A one-dimensional mixture of three Bose gases and two Fermi gases with contact repulsion

Spinless particles fill an infinite line, with ħ = 1, total density 1 and pair potentials λc δ(x − x′). We bound the ground-state energy per particle, E, at λ = 0.05, 0.2, 0.5 and 10.

Species | Density | Mass | c with A | c with B | c with C | c with D | c with E
A (boson) | 0.2 | 1 | 4 | 2 | 2 | 3 | 2
B (boson) | 0.1 | 5 | 2 | 6 | 1 | 0 | 1
C (boson) | 0.1 | 1 | 2 | 1 | 2 | 1 | 0
D (fermion) | 0.2 | 2 | 3 | 0 | 1 | – | 1
E (fermion) | 0.4 | 4 | 2 | 1 | 0 | 1 | –

Bounds on E and e(γ) are rounded outwards (lower ones down, upper ones up). Gaps come from the printed numbers.

A Lieb–Liniger gas of density n, inverse mass μ and coupling g has the energy density μn³e(γ)/2, with γ = g/(μn). Here e rises from γ at weak coupling to π²/3, and is enclosed from its integral equation, at the unrounded γ. The lowest state of any symmetry is bosonic, so this is a lower bound for any set of species that share μ and g. Split H into such pieces, where the μ's of those that hold a species add to at most its 1/mass, and the g's of those that hold a pair to at most its λc. The pieces' energies add to a lower bound. Like fermions never meet, so their coupling counts as ∞.

λ | Piece | n | μ | g | γ | e(γ) ≥ | Energy
0.05 | ABC | 0.4 | 0.18 | 0.05 | 0.694 | 0.4796 | 0.00276
0.05 | ABE | 0.7 | 0.02 | 0.05 | 3.57 | 1.491 | 0.00511
0.05 | ACD | 0.5 | 0.074 | 0.05 | 1.35 | 0.8000 | 0.00370
0.05 | ADE | 0.8 | 0.025 | 0.05 | 2.50 | 1.211 | 0.00775
0.05 | D | 0.2 | 0.401 | ∞ | ∞ | 3.289 | 0.00528
0.05 | E | 0.4 | 0.205 | ∞ | ∞ | 3.289 | 0.02158
So E ≥ 0.0461. Unused coupling: AD 0.05, BB 0.2.
0.2 | ABC | 0.4 | 0.12 | 0.1 | 2.08 | 1.078 | 0.0041
0.2 | ABE | 0.7 | 0.08 | 0.2 | 3.57 | 1.491 | 0.0205
0.2 | ACD | 0.5 | 0.3 | 0.2 | 1.33 | 0.7923 | 0.0149
0.2 | ADE | 0.8 | 0.1 | 0.2 | 2.50 | 1.211 | 0.0310
0.2 | AC | 0.3 | 0.36 | 0.06 | 0.556 | 0.3995 | 0.0019
0.2 | AD | 0.4 | 0.04 | 0.0374 | 2.34 | 1.161 | 0.0015
0.2 | C | 0.1 | 0.22 | 0.04 | 1.82 | 0.9853 | 0.0001
0.2 | D | 0.2 | 0.06 | ∞ | ∞ | 3.289 | 0.0008
0.2 | E | 0.4 | 0.07 | ∞ | ∞ | 3.289 | 0.0074
So E ≥ 0.082. Unused coupling: AA 0.0026, AB 0.1, AC 0.04, AD 0.1626, BB 0.9, BC 0.1.
0.5 | ABC | 0.4 | 0.095 | 0.2 | 5.26 | 1.811 | 0.0055
0.5 | ABE | 0.7 | 0.105 | 0.5 | 6.80 | 2.019 | 0.0364
0.5 | ACD | 0.5 | 0.33 | 0.5 | 3.03 | 1.359 | 0.0280
0.5 | ADE | 0.8 | 0.145 | 0.5 | 4.31 | 1.646 | 0.0611
0.5 | AC | 0.3 | 0.3 | 0.24 | 2.67 | 1.260 | 0.0051
0.5 | AD | 0.4 | 0.025 | 0.0588 | 5.88 | 1.902 | 0.0015
0.5 | C | 0.1 | 0.275 | 0.06 | 2.18 | 1.111 | 0.0002
So E ≥ 0.137. Unused coupling: AA 0.0012, AB 0.3, AC 0.06, AD 0.4412, BB 2.3, BC 0.3.
10 | ABC | 0.4 | 0.2 | 5.4 | 67.5 | 3.103 | 0.0199
10 | ACD | 0.5 | 0.25 | 10 | 80.0 | 3.131 | 0.0489
10 | ADE | 0.8 | 0.25 | 10 | 50.0 | 3.042 | 0.1947
10 | AC | 0.3 | 0.3 | 4.3 | 47.8 | 3.031 | 0.0123
10 | C | 0.1 | 0.25 | 0.3 | 12.0 | 2.434 | 0.0003
So E ≥ 0.276. Unused coupling: AA 10.3, AB 14.6, AC 0.3, AD 10, AE 10, BB 54.6, BC 4.6, BE 10.

From above, a group of species shares one Lieb–Liniger wavefunction, with μ averaged over its particles and g over its pairs. Groups that overlap are independent, and add the mean field λc n n′ for each two of their species. Separate domains divide the line; n is then the density inside one, and its energy is weighted by its share.

λ | Group | Domain (share) | n | μ | g | γ | e(γ) ≤ | Energy
0.05 | AC | 1 (1) | 0.3 | 1 | 13/90 | 0.481 | 0.3546 | 0.00479
0.05 | B | 1 (1) | 0.1 | 0.2 | 0.3 | 15.0 | 2.572 | 0.00026
0.05 | D | 1 (1) | 0.2 | 0.5 | ∞ | ∞ | 3.290 | 0.00658
0.05 | E | 1 (1) | 0.4 | 0.25 | ∞ | ∞ | 3.290 | 0.02632
Mean field adds 0.02350, so E ≤ 0.0615.
0.2 | ABC | 1 (1) | 0.4 | 0.8 | 0.525 | 1.64 | 0.9184 | 0.0235
0.2 | D | 1 (1) | 0.2 | 0.5 | ∞ | ∞ | 3.290 | 0.0066
0.2 | E | 1 (1) | 0.4 | 0.25 | ∞ | ∞ | 3.290 | 0.0263
Mean field adds 0.0840, so E ≤ 0.141.
0.5 | A | 1 (0.28) | 5/7 | 1 | 2 | 2.80 | 1.299 | 0.0663
0.5 | B | 2 (0.72) | 5/36 | 0.2 | 3 | 108 | 3.172 | 0.0006
0.5 | C | 2 (0.72) | 5/36 | 1 | 1 | 7.20 | 2.065 | 0.0020
0.5 | D | 2 (0.72) | 5/18 | 0.5 | ∞ | ∞ | 3.290 | 0.0127
0.5 | E | 2 (0.72) | 5/9 | 0.25 | ∞ | ∞ | 3.290 | 0.0508
Mean field adds 0.1042, so E ≤ 0.237.
10 | A | 1 (0.32) | 0.625 | 1 | 40 | 64.0 | 3.094 | 0.1209
10 | B | 2 (0.26) | 5/13 | 0.2 | 60 | 780 | 3.274 | 0.0048
10 | D | 2 (0.26) | 10/13 | 0.5 | ∞ | ∞ | 3.290 | 0.0973
10 | C | 3 (0.42) | 5/21 | 1 | 20 | 84.0 | 3.139 | 0.0089
10 | E | 3 (0.42) | 20/21 | 0.25 | ∞ | ∞ | 3.290 | 0.1492
So E ≤ 0.382.

Method | λ = 0.05 | λ = 0.2 | λ = 0.5 | λ = 10
E ≥, pieces of one species (0.09 s per λ) | 0.0360 | 0.040 | 0.043 | 0.047
E ≥, pieces of up to two species (0.1 s) | 0.0411 | 0.064 | 0.093 | 0.149
E ≥, pieces of up to three species (0.2 s) | 0.0461 | 0.082 | 0.137 | 0.276
E ≥, pieces of up to four species (0.2 s) | 0.0461 | 0.082 | 0.137 | 0.276
E ≥, pieces of up to five species (0.2 s) | 0.0461 | 0.082 | 0.137 | 0.276
E ≤, all independent | 0.0616 | 0.143 | 0.299 | 5.148
E ≤, one group | 0.8554 | 0.856 | 0.856 | 0.856
E ≤, all apart | 0.2404 | 0.356 | 0.462 | 0.720
E ≤, best grouping | 0.0615 | 0.141 | 0.237 | 0.382
best gap/upper bound | 25% | 42% | 42% | 28%